Thermal correlation of the spin-½ XYZ model on the hyperhoneycomb lattice at T = 30

The infinite hyperhoneycomb lattice has sites A, B, C and D in each cell (x,y,z). The bonds are A–B, A–B(0,−1,0), A–D(0,0,−1), B–C, C–D, C–D(−1,0,0) and their translates, where a bare letter means cell 0. Each site has Pauli matrices X, Y, Z, and H is the sum of −XᵢXⱼ − 2 YᵢYⱼ − 4 ZᵢZⱼ over bonds. Bound ⟨Z₁Z₂⟩, where spin 1 is on A and spin 2 is on B, in any equilibrium state at temperature T = 30 that has all of H's symmetries.

Bounds are rounded outwards (lower ones down, upper ones up), unless marked "about". Gaps come from the printed numbers.

In equilibrium no local operator a can lower the free energy, which gives the energy–entropy balance ⟨a†[H,a]⟩/T ≥ ⟨a†a⟩ ln(⟨a†a⟩/⟨aa†⟩). The right side is convex, and so at least its tangent (1 + t)⟨a†a⟩ − c⟨aa†⟩ whenever c ≥ eᵗ.

Number the nearby sites 3 = B(0,−1,0), 4 = D(0,0,−1), 5 = A(0,1,0), 6 = C. Then [H, X₁] = 4iZ₁Y₂ − 8iY₁Z₂ + 4iZ₁Y₃ − 8iY₁Z₃ + 4iZ₁Y₄ − 8iY₁Z₄ and [H, Z₁] = 2iY₁X₂ − 4iX₁Y₂ + 2iY₁X₃ − 4iX₁Y₃ + 2iY₁X₄ − 4iX₁Y₄, and so on. Symmetry, with complex conjugation, reduces the averages needed below to m₁ = ⟨Z₁Z₂⟩, m₂ = ⟨X₁X₂⟩, m₃ = ⟨Y₁Y₂⟩, m₄ = ⟨Y₁Y₄⟩, m₅ = ⟨Z₁Z₄⟩, m₆ = ⟨Z₂Z₃⟩, m₇ = ⟨Z₂Z₄⟩, m₈ = ⟨X₁X₄⟩, m₉ = ⟨Y₂Y₃⟩, m₁₀ = ⟨Y₂Y₄⟩, m₁₁ = ⟨X₂X₃⟩ and m₁₂ = ⟨X₂X₄⟩. Each inequality is scaled to whole numbers.

For a lower bound:
a = X₁X₂ − Y₁Y₂ has ⟨a†a⟩ = 2 + 2m₁, ⟨aa†⟩ = 2 + 2m₁ and ⟨a†[H,a]⟩ = 32m₁ + 4m₂ + 8m₃ + 8m₄ + 32m₅ + 32m₆ + 32m₇ + 4m₈, and with t = 0, c = 1 gives 8m₁ + m₂ + 2m₃ + 2m₄ + 8m₅ + 8m₆ + 8m₇ + m₈ ≥ 0.
a = X₂ − X₁ − iY₁Z₂ + iZ₁Y₂ has ⟨a†a⟩ = 4 − 4m₁ − 4m₂ − 4m₃, ⟨aa†⟩ = 4 + 4m₁ − 4m₂ + 4m₃ and ⟨a†[H,a]⟩ = −48 + 80m₁ + 56m₂ + 64m₃ + 16m₄ + 32m₅ − 32m₆ − 32m₇ + 8m₈ − 16m₉ − 16m₁₀ − 8m₁₁ − 8m₁₂, and with t = 1/8, c = 17/15 gives −47 + 351m₁ + 55m₂ + 335m₃ + 16m₄ + 32m₅ − 32m₆ − 32m₇ + 8m₈ − 16m₉ − 16m₁₀ − 8m₁₁ − 8m₁₂ ≥ 0.
a = X₂ + X₁ + iY₁Z₂ + iZ₁Y₂ has ⟨a†a⟩ = 4 − 4m₁ + 4m₂ + 4m₃, ⟨aa†⟩ = 4 + 4m₁ + 4m₂ − 4m₃ and ⟨a†[H,a]⟩ = −16 + 48m₁ − 8m₂ + 16m₄ + 32m₅ − 32m₆ − 32m₇ + 8m₈ + 16m₉ + 16m₁₀ + 8m₁₁ + 8m₁₂, and with t = 1/2, c = 5/3 gives 1 + 107m₁ + 3m₂ − 95m₃ + 4m₄ + 8m₅ − 8m₆ − 8m₇ + 2m₈ + 4m₉ + 4m₁₀ + 2m₁₁ + 2m₁₂ ≥ 0.
a = −iY₂ − X₁Z₂ − iY₁ − Z₁X₂ has ⟨a†a⟩ = 4 − 4m₁ + 4m₂ + 4m₃, ⟨aa†⟩ = 4 + 4m₁ − 4m₂ + 4m₃ and ⟨a†[H,a]⟩ = −24 + 56m₁ − 16m₂ − 8m₃ + 16m₄ + 32m₅ − 32m₆ − 32m₇ + 8m₈ + 16m₉ + 16m₁₀ + 8m₁₁ + 8m₁₂, and with t = 1/2, c = 5/3 gives −1 + 109m₁ − 99m₂ + 3m₃ + 4m₄ + 8m₅ − 8m₆ − 8m₇ + 2m₈ + 4m₉ + 4m₁₀ + 2m₁₁ + 2m₁₂ ≥ 0.
The positive operator (1 − X₁X₄)(1 − Y₁Y₄) gives 1 − m₄ − m₅ − m₈ ≥ 0.
Added with weights 33, 4, 15, 3, 99, these make −77 + 3600m₁ + m₂ − 10m₃ + 103m₄ + 437m₅ − 8m₆ − 8m₇ + 2m₈ + 8m₉ + 8m₁₀ + 4m₁₁ + 4m₁₂ ≥ 0. As no m exceeds 1 in size, m₁ ≥ −43/300, about −0.143.

For an upper bound:
a = −iY₂ + X₁Z₂ − iY₁ + Z₁X₂ has ⟨a†a⟩ = 4 + 4m₁ − 4m₂ + 4m₃, ⟨aa†⟩ = 4 − 4m₁ + 4m₂ + 4m₃ and ⟨a†[H,a]⟩ = 24 + 56m₁ − 16m₂ + 40m₃ + 16m₄ + 32m₅ + 32m₆ + 32m₇ + 8m₈ + 16m₉ + 16m₁₀ − 8m₁₁ − 8m₁₂, and with t = 1, c = 11/4 gives 57 − 257m₁ + 277m₂ + 65m₃ + 8m₄ + 16m₅ + 16m₆ + 16m₇ + 4m₈ + 8m₉ + 8m₁₀ − 4m₁₁ − 4m₁₂ ≥ 0.
a = −iY₂ − X₁Z₂ + iY₁ + Z₁X₂ has ⟨a†a⟩ = 4 + 4m₁ + 4m₂ − 4m₃, ⟨aa†⟩ = 4 − 4m₁ − 4m₂ − 4m₃ and ⟨a†[H,a]⟩ = 40 + 72m₁ + 48m₂ − 24m₃ + 16m₄ + 32m₅ + 32m₆ + 32m₇ + 8m₈ − 16m₉ − 16m₁₀ + 8m₁₁ + 8m₁₂, and with t = 1, c = 11/4 gives 65 − 249m₁ − 261m₂ − 57m₃ + 8m₄ + 16m₅ + 16m₆ + 16m₇ + 4m₈ − 8m₉ − 8m₁₀ + 4m₁₁ + 4m₁₂ ≥ 0.
The positive operator (1 − X₁X₄)(1 − Y₁Y₄) gives 1 − m₄ − m₅ − m₈ ≥ 0.
Added with weights 12, 13, 98, these make 1627 − 6321m₁ − 69m₂ + 39m₃ + 102m₄ + 302m₅ + 400m₆ + 400m₇ + 2m₈ − 8m₉ − 8m₁₀ + 4m₁₁ + 4m₁₂ ≥ 0. As no m exceeds 1 in size, m₁ ≤ 2965/6321, about 0.469.

Imposing this for every a on k connected sites, at 12 equally spaced t up to ±0.55, with stationarity and positive density matrices on k + 1 sites, is a semidefinite program. Gaps are relative to a 14-site cluster's uncertified 0.13.
k | shapes of k sites | unknown averages | m₁ ≥ | m₁ ≤ | gap | time
1 | 1 | 6 | −0.803 | 1.000 | 1387% | 0.1 s
2 | 2 | 12 | 0.051 | 0.243 | 148% | 0.3 s
3 | 2 | 105 | 0.091 | 0.188 | 75% | 2 s

At k = 3, the range is [−1.000, 1.000] without the balance inequalities, [0.091, 0.338] with only the negative t, [0.082, 0.190] with only the positive t, and [0.090, 0.195] with four t up to ±0.45. Leaving out stationarity changes neither end by as much as 0.001. At other temperatures, with the t spaced to suit, it is [0.030, 0.036] at T = 120, [0.056, 0.078] at T = 60, [0.112, 0.492] at T = 15 and [0.071, 0.900] at T = 15/2.